TM gap above band 1 of a centred rectangular photonic crystal of round rods, with plane group c2mm

Light in the plane of an infinite crystal obeys −∇²E = (2πν)² εE, for the field perpendicular to the plane, where ν is 1 over the vacuum wavelength. The cell is spanned by perpendicular vectors of lengths 1 and 1.25, with the extra translation (1/2, 1/2). With centres in fractional coordinates, ε = 12 in a disc of radius 0.13 centred at (0, 0); and ε = 2 elsewhere. Bound max ν₁(k) and min ν₂(k) over the Brillouin zone.

Bounds, including that on |k|, are rounded outwards (lower ones down, upper ones up). So are the percentages that bound gap/midgap, which come from the printed bounds on ν.

Wave vectors are listed in the reciprocal basis, so exp(2πi G·r) is periodic for integers G = (h, j) with h + j even, and |G|² = h² + 0.64j². The discs fill f = 2×π×0.13²/1.25 ≈ 0.084949 of the cell. So ε has mean 2.849 and Fourier coefficients 10 × f F S, where F = 2J₁(x)/x at x = 2π|G| × radius, and S is the mean of exp(−2πi G·r) over the centres. These are the first few, with each entry calculated from unrounded values:

G | G² | x | F | S | coefficient
(1, 1) | 1.64 | 1.05 | 0.869 | 1 | 0.738
(0, 2) | 2.56 | 1.31 | 0.801 | 1 | 0.681
(2, 0) | 4 | 1.63 | 0.702 | 1 | 0.596
(2, 2) | 6.56 | 2.09 | 0.544 | 1 | 0.462
(1, 3) | 6.76 | 2.12 | 0.533 | 1 | 0.453
(3, 1) | 9.64 | 2.54 | 0.385 | 1 | 0.327
(0, 4) | 10.24 | 2.61 | 0.357 | 1 | 0.304

Write [g] for a function's matrix in the kept plane waves. Ritz's method, with [ε], gives upper bounds. By Cauchy–Schwarz, multiplication by a positive g is at least the operator that is [1/g]⁻¹ on those waves and 0 on the rest. Apply that to g = c − ε, with a constant c > 12. The omitted waves then decouple and see ε = c. So replacing [ε] by c − [1/g]⁻¹ gives lower bounds, so long as each omitted wave has |k + G|² ≥ cν².

For example, at k = (1/2, 1/2) keep the two waves with |k + G|² = 0.41, the next having 1.69. The better standing wave puts 0.0849 + 0.0738 of its square in the discs, so ν₁² ≤ 0.41/(0.1587×12 + 0.8413×2), or ν₁ ≤ 0.339. For ν = 0.288, c ≈ 20.38, and the replacement's larger eigenvalue is c − 1/(0.1587×0.11933 + 0.8413×0.054407) ≈ 4.927, at most |k|²/ν² ≈ 4.943. So ν₁ ≥ 0.288 there.

Symmetry and time reversal leave 1/4 of the zone, a quadrilateral with corners Γ = (0, 0), (0, 1), (41/50, 0) and (9/50, 1). There |k| ≤ 0.820, so c = (least omitted |G| − 0.820)²/0.63², rounded down, serves up to ν = 0.63. Where a coarse search puts the edges:

waves | next G² | c | ν₁ at (0, 1) | ν₂ at (1/2, 1/2) | time
17 | 9.64 | 13.1 | [0.325, 0.373] | [0.406, 0.440] | 4 ms
41 | 23.04 | 39.9 | [0.3648, 0.3694] | [0.4364, 0.4383] | 6 ms
131 | 66.56 | 135 | [0.36847, 0.36912] | [0.43778, 0.43803] | 36 ms
349 | 179.84 | 399 | [0.36894, 0.36908] | [0.437949, 0.437994] | 0.4 s

With 349 waves, the symmetry points and corners have:

k | vacuum ν² | ν₁ | ν₂
Γ | 0, 41/25 (×4) | [0.000, 0.001] | [0.587, 0.588]
(1/2, 1/2) | 0.41 (×2) | [0.318, 0.319] | [0.437, 0.438]
(0, 1) | 16/25 (×2) | [0.368, 0.370] | [0.535, 0.536]
(41/50, 0) | 0.67 (×3) | [0.365, 0.367] | [0.547, 0.548]

The quadratic form is convex in k. So on a triangle, the top Ritz value in the centre's lowest state is greatest at a corner, and bounds ν₁ from above. Five triangles give ν₁ ≤ 0.4339:

corners | its ν there
Γ, (0, 1), (9/50, 1) | 0.1460, 0.4245, 0.4339
Γ, (41/100, 0), (1/2, 1/2) | 0.0423, 0.2370, 0.3671
Γ, (1/2, 1/2), (9/100, 1/2) | 0.0421, 0.3672, 0.2371
(9/100, 1/2), (1/2, 1/2), (9/50, 1) | 0.2687, 0.3348, 0.4116
(41/100, 0), (41/50, 0), (1/2, 1/2) | 0.2679, 0.4101, 0.3355

For ν₂, take the lower-bound form, replace it by its tangent in k at the centre, and add a large penalty, of rank one, on its own lowest state there. The least eigenvalue is then at most ν₂², and concave in k, so it's least at a corner. Five triangles give ν₂ ≥ 0.3732:

corners | its ν there
Γ, (0, 1), (9/50, 1) | 0.4766, 0.4710, 0.4700
Γ, (1/4, 1/4), (9/100, 1/2) | 0.5739, 0.5281, 0.5270
Γ, (41/50, 0), (1/2, 1/2) | 0.5166, 0.4392, 0.3732
(9/100, 1/2), (1/2, 1/2), (9/50, 1) | 0.5078, 0.3857, 0.4886
(1/4, 1/4), (1/2, 1/2), (9/100, 1/2) | 0.5262, 0.3835, 0.5269

Now bisect the worst cell repeatedly, each half keeping its parent's bound if that is better.

triangles | max ν₁ ≤ | min ν₂ ≥ | gap/midgap ≥ | time
2 + 2 | 0.4553 | 0.3630 | not proved | 0.1 s
5 + 5 | 0.4339 | 0.3732 | not proved | 0.4 s
20 + 20 | 0.3790 | 0.4247 | 11.3% | 1.7 s
80 + 80 | 0.3692 | 0.4379 | 17.0% | 7.6 s
240 + 80 | 0.3691 | 0.4379 | 17.0% | 12 s

So 0.3691 < ν < 0.4379 has no TM mode. Conversely ν₁ ≥ 0.36894 at (0, 1) and ν₂ ≤ 0.437994 at (1/2, 1/2), which encloses both edges and limits the ratio to 17.2%. Before rounding, the cutoff's uncertainty in those two levels makes up nearly all of the enclosures' combined width. Those two Ritz states hold 78% and 9.4% of their electric energy where ε = 12.

TE modes fill this gap: band 1 runs from 0 at Γ to above 0.518 at (41/50, 0).

With 143 waves and other sizes:

radius | max ν₁ | min ν₂
0.115 | [0.390, 0.392] | [0.443, 0.444]
0.125 | [0.375, 0.377] | [0.439, 0.441]
0.135 | [0.361, 0.363] | [0.435, 0.436]
0.145 | [0.349, 0.351] | [0.429, 0.430]

Raising ε anywhere lowers every frequency, so 0.392 < ν < 0.429 stays free of TM modes even if each radius errs independently by up to 0.015.